First stop band for sound in a laminate of three layers

Longitudinal waves cross an infinite laminate of period 1, obeying −(p u′)′ = λ w u with λ = (2πν)². Its layers have thicknesses d = 0.2, 0.6 and 0.2, moduli p = 1, 5 and 5, and densities w = 3, 1.5 and 12. Bound the frequencies ν₁ and ν₂ at the edges of the first gap.

Bounds are rounded outwards (lower ones down, upper ones up). Percentages come from the printed numbers, and those after “at least” are rounded down.

The edges are the two lowest antiperiodic eigenvalues λⱼ = 1/xⱼ, and by Hadamard's theorem the period's transfer matrix has (2 + tr T)/4 = Π(1 − λxⱼ). A layer with r = d/p, m = wd and φ² = λrm multiplies (u, pu′) by [[cos φ, r sin φ/φ], [−λm sin φ/φ, cos φ]]. The running product T is a power series with exact rational coefficients, shown here cut short and rounded:

through layer | r | m | T₁₁ | T₁₂ | T₂₁ | T₂₂
1 | 0.2 | 0.6 | 1 − 0.06λ + 0.0006λ² | 0.2 − 0.004λ | −0.6λ + 0.012λ² | 1 − 0.06λ + 0.0006λ²
2 | 0.12 | 0.9 | 1 − 0.186λ + 0.007062λ² | 0.32 − 0.02416λ | −1.5λ + 0.1146λ² | 1 − 0.294λ + 0.011166λ²
3 | 0.04 | 2.4 | 1 − 0.294λ + 0.021918λ² | 0.36 − 0.05192λ | −3.9λ + 0.6714λ² | 1 − 1.11λ + 0.095934λ²

The full, unrounded product has
(2 + tr T)/4 ≈ 1 − 0.351 λ + 0.0294630 λ² − 0.000957208 λ³ + 1.65907×10⁻⁵ λ⁴ − 1.78825×10⁻⁷ λ⁵ + …

The xⱼ are the Green's operator's eigenvalues, all positive, and Newton's identities give its traces sₙ = Σ xⱼⁿ:
s₁ = Σr Σm/4 = 0.36×3.9/4 = 0.351
s₂ ≈ 0.351 s₁ − 0.0294630 × 2 ≈ 0.0642750
s₃ ≈ 0.351 s₂ − 0.0294630 s₁ + 0.000957208 × 3 ≈ 0.0150906
s₄ ≈ 0.351 s₃ − 0.0294630 s₂ + 0.000957208 s₁ − 1.65907×10⁻⁵ × 4 ≈ 0.00367268
s₅ ≈ 0.351 s₄ − 0.0294630 s₃ + 0.000957208 s₂ − 1.65907×10⁻⁵ s₁ + 1.78825×10⁻⁷ × 5 ≈ 0.000901092

Since x₁ ≤ s₁, ν₁ ≥ 0.268 (Lyapunov, Krein). The ratio sₙ/sₙ₋₁ bounds x₁ from below, being a weighted mean of the xⱼ. Likewise the roots of (s₃ − xs₂)(s₅ − xs₄) = (s₄ − xs₃)² are Ritz values, and bound x₁ and x₂ from below. From these s₂ to s₅, x² − 0.29930x + 0.013130 ≈ 0, so x₁ ≥ 0.24590 and x₂ ≥ 0.0533. Each leaves less of s₅ for the other: x₁⁵ + x₂⁵ ≤ s₅, with x₂ ≤ x₁, gives x₁ ≤ 0.24599 and x₂ ≤ 0.0727. The exact traces confirm all four. Without rounding, in terms of ν = 1/(2π√x), and ending at other traces, against a true gap of about 0.33393 (uncertified, from the roots of 2 + tr T):

last trace | ν₁ | ν₂ | share of the gap proved
1 | ≥ 0.268 | ≥ 0.379 | none
2 | [0.316, 0.372] | ≥ 0.380 | 2.40%
3 | [0.3201, 0.3285] | ≥ 0.443 | 34.3%
4 | [0.3207, 0.3219] | [0.507, 0.931] | 55.4%
5 | [0.320895, 0.320950] | [0.592, 0.689] | 81.2%
6 | [0.3209054, 0.3209078] | [0.638, 0.661] | 95.0%
7 | [0.3209058, 0.3209060] | [0.6514, 0.6559] | 99.0%
8 | [0.3209059, 0.3209060] | [0.65418, 0.65503] | 99.8%
9 | [0.3209059, 0.3209060] | [0.65471, 0.65488] | 99.96%

Nine traces take 18 ms and forbid 0.3209060 < ν < 0.65471, a band 68% as wide as its central frequency. By their upper bounds, the two edges supply at least 70% and 16% of s₁, and 98% and 1.3% of s₃. The travel time is Σ√(rm) ≈ 0.346 + 0.329 + 0.310, so Bragg's condition gives ν ≈ 0.508, inside the gap.